Eight neutrons in the 0j15/2 shell with a schematic force: bounds on the lowest I = 0 level

Eight neutrons occupy one j = 15/2 orbit, a finite basis of 16 states. In MeV,
H = −3 n₀ + 3 n₂ − n₆ − n₈ − n₁₀ − 3 n₁₄,
where n_J counts the pairs of angular momentum J = 0, 2, …, 14. Bound E, the lowest of the seven levels with total spin I = 0.

Bounds are rounded outwards (lower ones down, upper ones up), and the certificate's collected terms down. Gaps and percentages come from the printed numbers.

⟨H⟩ depends only on the mean n_J ≥ 0, so minimizing it under any conditions that every state obeys bounds E from below. There are 8·7/2 = 28 pairs, so E ≥ 28·(−3) = −84. Written as a sum over pairs, I² fixes X = 6 n₂ + 20 n₄ + 42 n₆ + 72 n₈ + 110 n₁₀ + 156 n₁₂ + 210 n₁₄ at I(I + 1) + 8·6·j(j + 1) = 3060. These sum rules still give −84.00, at n₀ = 94/7 and n₁₄ = 102/7.

The square of the rank-k multipole operator (k = 2, …, 15) can't be negative. Recoupled into pairs, it is G_k = 8 + 2 Σ R_k(J) n_J ≥ 0, with R_k(J) = −16{15/2 15/2 J; 15/2 15/2 k} (a 6j symbol). With v particles unpaired (the seniority), the quasi-spin Casimir gives n₀ = (8 − v)(10 − v)/32. The levels divide into 1 with v = 0, 2 with v = 4, 3 with v = 6 and 1 with v = 8, so n₀ ≤ 5/2.

Of these 15 inequalities the minimum violates eight. Each step imposes the violated one that raises the bound most. Only the closest runners-up are named, and bounds come from the unrounded minima.
1. G₇ ≈ 8 − 2 n₀ + 0.0706 n₂ + 0.7365 n₄ − 0.6279 n₆ + 0.0953 n₈ + 0.3192 n₁₀ − 0.4519 n₁₂ − 0.3395 n₁₄ is −23.8 there. Imposing G₇ ≥ 0 gives E ≥ −56.31, at n₀ ≈ 5.08, n₄ ≈ 9.23 and n₁₄ ≈ 13.69. In its place, n₀ ≤ 5/2 would give −56.68, G₅ (which was −32) would give −57.20 and G₁₅ (which was −19) would give −58.28.
2. G₅ = 8 − (25194 n₀ + 9386 n₂ − 8758 n₄ − 7462 n₆ + 6738 n₈ + 4914 n₁₀ − 9438 n₁₂ + 11154 n₁₄)/12597 is −7.86 there. Imposing G₅ ≥ 0 gives E ≥ −51.63, at n₀ ≈ 2.50, n₄ ≈ 6.84, n₆ ≈ 5.93 and n₁₄ ≈ 12.73. In its place, n₀ ≤ 5/2 would give −51.63, G₁₁ (which was −9.2) would give −52.15 and G₁₅ (which was −7.4) would give −53.36.
3. G₄ = 8 + (529074 n₀ + 297882 n₂ − 57214 n₄ − 233478 n₆ − 82278 n₈ + 179010 n₁₀ + 85722 n₁₂ − 248430 n₁₄)/264537 is −5.7 there. Imposing G₄ ≥ 0 gives E ≥ −47.93, at n₀ ≈ 3.33, n₄ ≈ 7.65, n₆ ≈ 3.26, n₁₂ ≈ 2.20 and n₁₄ ≈ 11.55. In its place, G₃ (which was −4.0) would give −50.71.
4. G₃ = 8 − (881790 n₀ + 642694 n₂ + 194470 n₄ − 236642 n₆ − 400722 n₈ − 164970 n₁₀ + 294294 n₁₂ + 248430 n₁₄)/440895 is −8.3 there. Imposing G₃ ≥ 0 gives E ≥ −47.76, at n₀ ≈ 2.377, n₄ ≈ 4.265, n₆ ≈ 6.217, n₁₀ ≈ 4.183, n₁₂ ≈ 0.8815 and n₁₄ ≈ 10.076. In its place, G₁₅ (which was −3.4) would give −47.76.
Now all 15 hold. For a certificate, subtract the conditions with rounded multipliers, collect terms, and give all 28 pairs the lowest coefficient:
H ≥ H − 0.3157 G₇ − 1.331 G₅ − 0.6657 G₄ − 0.02009 G₃ + 0.0003813 (X − 3060)
≥ −19.8267 − 0.9979 n₀ + 3.2514 n₂ − 0.9975 n₄ − 0.9975 n₆ − 0.1020 n₈ − 0.9977 n₁₀ − 0.9974 n₁₂ − 0.9978 n₁₄
≥ −19.8267 − 28·0.9979 ≥ −47.77. The unrounded certificate, which isn't printed, proves the stronger −47.76.
Leaving out one group at a time, the linear program falls to −51.48 without the odd-rank G_k and to −50.71 without the even-rank G_k, and can spare seniority.

Trial states in this sector bound E from above. The one of seniority 0, with n_J ≈ 2.50, 1.07, 1.93, 2.79, 3.64, 4.50, 5.36, 6.21, gives E ≤ −33.85. One of greatest G₂, with n_J ≈ 1.82, 0.80, 3.50, 3.49, 3.26, 3.43, 4.22, 7.47, gives E ≤ −35.63. The best I = 0 vector in 526 determinants (0.1 s), with n_J ≈ 2.00, 0.77, 2.68, 4.33, 2.16, 4.99, 3.87, 7.20, gives E ≤ −36.74. The best vector's excess of 11.03 MeV over −47.77 comes from the certificate's terms (multiplier times value in the unrounded state), led by 0.6657·5.66 for G₄ (34%), 4.2493·0.775 for n₂ (30%), 0.8959·2.16 for n₈ (18%), 1.331·1.28 for G₅ (15%) and 0.3157·0.917 for G₇ (3%).

For O of the form a†a†a† (T1) or a†a†a (T2), the three-body terms of O†O + OO† ≥ 0 cancel, which leaves 40 matrix conditions on the n_J, of size ≤ 8. Step 4 violates 33, above all T2 at rank 9/2. That one implies 12 n₀ + 23 n₂ + 25 n₄ + 15 n₆ + 6 n₈ + 17 n₁₀ + 101 n₁₂ − 79 n₁₄ ≥ 0, where step 4 has −407, and this cut alone gives −41.52. With all 40, a minimum (uncertified) has n_J ≈ 1.94, 0.70, 2.85, 4.41, 2.19, 4.88, 3.65, 7.38.
conditions | E ≥ | gap | time
sum rules | −84.00 | 644% | <1 ms
linear program | −47.76 | 150% | 2 ms
+ T1 | −39.89 | 43% | 40 ms
+ T2 | −37.32 | 7.9% | 0.1 s
Gaps to the upper bound are shares of the 7.34 MeV of binding below −29.40, the mean energy of all states. So −37.32 ≤ E ≤ −36.74 MeV, with the lower bound from the T2 row, whose own certificate isn't printed.

Adding ⟨H⟩ ≤ −36.74 and extremizing each n_J encloses its mean in the true lowest state.
J | linear program | + T1, T2
0 | 0.00 to 2.50 | 1.32 to 2.31
2 | 0.00 to 2.60 | 0.57 to 0.87
4 | 0.00 to 7.08 | 2.17 to 3.65
6 | 0.57 to 9.17 | 3.12 to 5.41
8 | 0.00 to 10.81 | 1.65 to 3.96
10 | 0.00 to 12.62 | 3.06 to 6.66
12 | 0.00 to 5.95 | 2.98 to 4.40
14 | 4.78 to 10.19 | 6.81 to 7.70
An average state has n₀ = 7/30, so the lowest one has at least 5.6 times as many J = 0 pairs.